A one-dimensional mixture of one Bose gas and two Fermi gases with contact repulsion

Spinless particles fill an infinite line, with ħ = 1, total density 1 and pair potentials λc δ(x − x′). We bound the ground-state energy per particle, E, at λ = 0.02, 0.2, 0.5 and 5.

Species | Density | Mass | c with A | c with B | c with C
A (boson) | 0.1 | 1 | 2 | 1 | 0
B (fermion) | 0.5 | 2 | 1 | – | 2
C (fermion) | 0.4 | 4 | 0 | 2 | –

Bounds on E and e(γ) are rounded outwards (lower ones down, upper ones up). Gaps come from the printed numbers.

A Lieb–Liniger gas of density n, inverse mass μ and coupling g has the energy density μn³e(γ)/2, with γ = g/(μn). Here e rises from γ at weak coupling to π²/3, and is enclosed from its integral equation, at the unrounded γ. The lowest state of any symmetry is bosonic, so this is a lower bound for any set of species that share μ and g. Split H into such pieces, where the μ's of those that hold a species add to at most its 1/mass, and the g's of those that hold a pair to at most its λc. The pieces' energies add to a lower bound. Like fermions never meet, so their coupling counts as ∞.

λ | Piece | n | μ | g | γ | e(γ) ≥ | Energy
0.02 | AB | 0.6 | 0.0024 | 0.02 | 13.9 | 2.526 | 0.00065
0.02 | BC | 0.9 | 0.0096 | 0.04 | 4.63 | 1.705 | 0.00597
0.02 | A | 0.1 | 0.9976 | 0.02 | 0.200 | 0.1649 | 0.00008
0.02 | B | 0.5 | 0.488 | ∞ | ∞ | 3.289 | 0.10031
0.02 | C | 0.4 | 0.2404 | ∞ | ∞ | 3.289 | 0.02530
So E ≥ 0.1323.
0.2 | AB | 0.6 | 0.024 | 0.2 | 13.9 | 2.526 | 0.0065
0.2 | BC | 0.9 | 0.096 | 0.4 | 4.63 | 1.705 | 0.0597
0.2 | A | 0.1 | 0.976 | 0.2 | 2.05 | 1.067 | 0.0005
0.2 | B | 0.5 | 0.38 | ∞ | ∞ | 3.289 | 0.0781
0.2 | C | 0.4 | 0.154 | ∞ | ∞ | 3.289 | 0.0162
So E ≥ 0.161.
0.5 | AB | 0.6 | 0.06 | 0.5 | 13.9 | 2.526 | 0.0164
0.5 | BC | 0.9 | 0.24 | 1 | 4.63 | 1.705 | 0.1492
0.5 | A | 0.1 | 0.94 | 0.5 | 5.32 | 1.819 | 0.0009
0.5 | B | 0.5 | 0.2 | ∞ | ∞ | 3.289 | 0.0411
0.5 | C | 0.4 | 0.01 | ∞ | ∞ | 3.289 | 0.0011
So E ≥ 0.208.
5 | AB | 0.6 | 0.25 | 5 | 33.3 | 2.929 | 0.0791
5 | BC | 0.9 | 0.25 | 10 | 44.4 | 3.013 | 0.2746
5 | A | 0.1 | 0.75 | 5 | 66.7 | 3.101 | 0.0012
So E ≥ 0.354.

From above, a group of species shares one Lieb–Liniger wavefunction, with μ averaged over its particles and g over its pairs. Groups that overlap are independent, and add the mean field λc n n′ for each two of their species. Separate domains divide the line; n is then the density inside one, and its energy is weighted by its share.

λ | Group | Domain (share) | n | μ | g | γ | e(γ) ≤ | Energy
0.02 | A | 1 (1) | 0.1 | 1 | 0.04 | 0.400 | 0.3030 | 0.00015
0.02 | B | 1 (1) | 0.5 | 0.5 | ∞ | ∞ | 3.290 | 0.10281
0.02 | C | 1 (1) | 0.4 | 0.25 | ∞ | ∞ | 3.290 | 0.02632
Mean field adds 0.00900, so E ≤ 0.1383.
0.2 | A | 1 (1) | 0.1 | 1 | 0.4 | 4.00 | 1.585 | 0.0008
0.2 | B | 1 (1) | 0.5 | 0.5 | ∞ | ∞ | 3.290 | 0.1028
0.2 | C | 1 (1) | 0.4 | 0.25 | ∞ | ∞ | 3.290 | 0.0263
Mean field adds 0.0900, so E ≤ 0.220.
0.5 | A | 1 (1) | 0.1 | 1 | 1 | 10.0 | 2.311 | 0.0012
0.5 | B | 1 (1) | 0.5 | 0.5 | ∞ | ∞ | 3.290 | 0.1028
0.5 | C | 1 (1) | 0.4 | 0.25 | ∞ | ∞ | 3.290 | 0.0263
Mean field adds 0.2250, so E ≤ 0.356.
5 | A | 1 (0.39) | 10/39 | 1 | 10 | 39.0 | 2.978 | 0.0098
5 | C | 1 (0.39) | 40/39 | 0.25 | ∞ | ∞ | 3.290 | 0.1730
5 | B | 2 (0.61) | 50/61 | 0.5 | ∞ | ∞ | 3.290 | 0.2763
So E ≤ 0.460.

Method | λ = 0.02 | λ = 0.2 | λ = 0.5 | λ = 5
E ≥, pieces of one species (0.02 s per λ) | 0.1292 | 0.129 | 0.130 | 0.130
E ≥, pieces of up to two species (0.04 s) | 0.1323 | 0.161 | 0.208 | 0.354
E ≥, pieces of up to three species (0.04 s) | 0.1323 | 0.161 | 0.208 | 0.354
E ≤, all independent | 0.1383 | 0.220 | 0.356 | 2.381
E ≤, one group | 0.7403 | 0.741 | 0.741 | 0.741
E ≤, all apart | 0.4775 | 0.530 | 0.568 | 0.665
E ≤, best grouping | 0.1383 | 0.220 | 0.356 | 0.460
best gap/upper bound | 4.3% | 27% | 42% | 23%